Intermediate Hamiltonians for the hyperbolic screened Coulomb potential in two dimensions

In the continuum in two dimensions, H = −½∇² + V(r) in atomic units, with V(r) = −0.05/sinh(0.05r). Bound the lowest level E with |m| = 2, by splitting off a solvable Coulomb Hamiltonian H₀ and projecting the rest on N functions. Errors, in brackets, are relative to the binding energy.

Bounds are rounded outwards (lower ones down, upper ones up), and the Sturmians' κ and Z in the safe direction. Errors come from the printed numbers.

Write H = H₀ + W with W > 0. By Cauchy–Schwarz, W ≥ Σ|i⟩(B⁻¹)ᵢⱼ⟨j| for any N functions, where Bᵢⱼ = ⟨i|1/W|j⟩. Bazley takes H₀'s lowest eigenstates, so the levels are bounded below by those of an N×N matrix, but capped at the first level of H₀ that is left out. Ritz's upper bound uses ⟨i|W|j⟩ in place of B⁻¹. Integrals and eigenvalues are enclosed in interval arithmetic, and errors are measured from the middle of a validated node count's interval. The tables give that matrix's lowest eigenvalue, the cap, and the resulting bounds.

For |m| = 2, −0.0769808566 < E < −0.0769808564, and the next level is between −0.034769 and −0.034768. The base potential −1.05/r leaves W = 1.05/r − 0.05/sinh(0.05r). H₀'s levels begin −0.0882, −0.045 and −49/1800, and its first two reduced radial functions are r^(5/2) e^(−21r/50) and (1 − 3r/25)r^(5/2) e^(−3r/10). In the first, ⟨1/W⟩ ≈ 93.1361, whose inverse 0.0107370 replaces ⟨W⟩ ≈ 0.0113095. For N = 2, with normalized functions, B ≈ [[93.1361, −8.22288], [−8.22288, 100.477]] and B⁻¹ ≈ [[0.0108151, 0.000885092], [0.000885092, 0.0100250]].
N | matrix's lowest | cap | lower | Ritz | lower, next level
1 | −0.077463 | −0.045 | −0.07747 (0.64%) | −0.076890 (0.12%) | −0.0450 (29%)
2 | −0.077403 | −49/1800 | −0.07741 (0.56%) | −0.076922 (0.076%) | −0.03496 (0.55%)
3 | −0.077371 | −441/24200 | −0.07738 (0.52%) | −0.076933 (0.062%) | −0.03496 (0.55%)
4 | −0.077355 | −441/33800 | −0.07736 (0.49%) | −0.076938 (0.056%) | −0.03496 (0.55%)
6 | −0.077339 | −441/57800 | −0.07734 (0.47%) | −0.076942 (0.050%) | −0.03496 (0.55%)

The deeper base −3.3/r, tuned for N = 6, has the levels −0.8712, −1089/2450 and −121/450. In its lowest state, ⟨1/W⟩ ≈ 0.986713, whose inverse 1.01347 replaces ⟨W⟩ ≈ 1.21534. For N = 2, with normalized functions, B ≈ [[0.986713, −0.331726], [−0.331726, 2.16013]] and B⁻¹ ≈ [[1.06864, 0.164108], [0.164108, 0.488137]].
N | matrix's lowest | cap | lower | Ritz | lower, next level
1 | 0.1423 | −1089/2450 | −0.445 (478%) | 0.345 (548%) | −0.445 (1180%)
2 | −0.06069 | −121/450 | −0.269 (249%) | −0.0516 (33%) | −0.269 (674%)
3 | −0.076523 | −0.18 | −0.180 (134%) | −0.07598 (1.3%) | −0.180 (418%)
4 | −0.0770174 | −1089/8450 | −0.1289 (67%) | −0.076935 (0.060%) | −0.1289 (271%)
6 | −0.0770181 | −0.0753633 | −0.077019 (0.050%) | −0.076936 (0.058%) | −0.0754 (117%)
The cap sets the lower bound on E at N = 1, 2, 3 and 4.

Bound Coulomb states are not complete, but the Sturmians Sₙ, which are r^(5/2) e^(−κr) times Laguerre polynomials orthonormal in the weight 1/r, are. With a base −Z/r, they make H₀ + ½κ² diagonal, with entries κ(n + 2.5) − Z for n = 0, 1, …. Projecting W on Sₙ/r then proves E ≥ −½κ² if that diagonal plus B⁻¹ is positive, and no omitted entry is negative. Any Z ≥ 1 keeps W positive, and Z is taken about as large as the omitted entries allow. The Ritz column uses its own κ, at which −½κ² is its result. For N = 1, κ = 0.3923869 and Z = 1.37 give the entries −0.38903275 and 0.00335415, and B⁻¹ ≈ 0.38903294 lifts the first to 1.9×10⁻⁷. For N = 2, κ = 0.3923797 and Z = 1.76 give the entries −0.77905075, −0.38667105 and 0.00570865. Then B ≈ [[1.2830540815, 0.027342797717], [0.027342797717, 1.2495011938]], and the sum [[0.00070325547, −0.017063334], [−0.017063334, 0.41402171]] has determinant 5.7×10⁻⁹.
N | κ | Z | lower | Sturmian Ritz | time
1 | 0.3923869 | 1.37 | −0.0769838 (0.0038%) | −0.07685 (0.17%) | 0.2 s
2 | 0.3923797 | 1.76 | −0.076980915 (0.000076%) | −0.0769789 (0.0025%) | 0.5 s
From below, one Sturmian beats the best result with six bound states.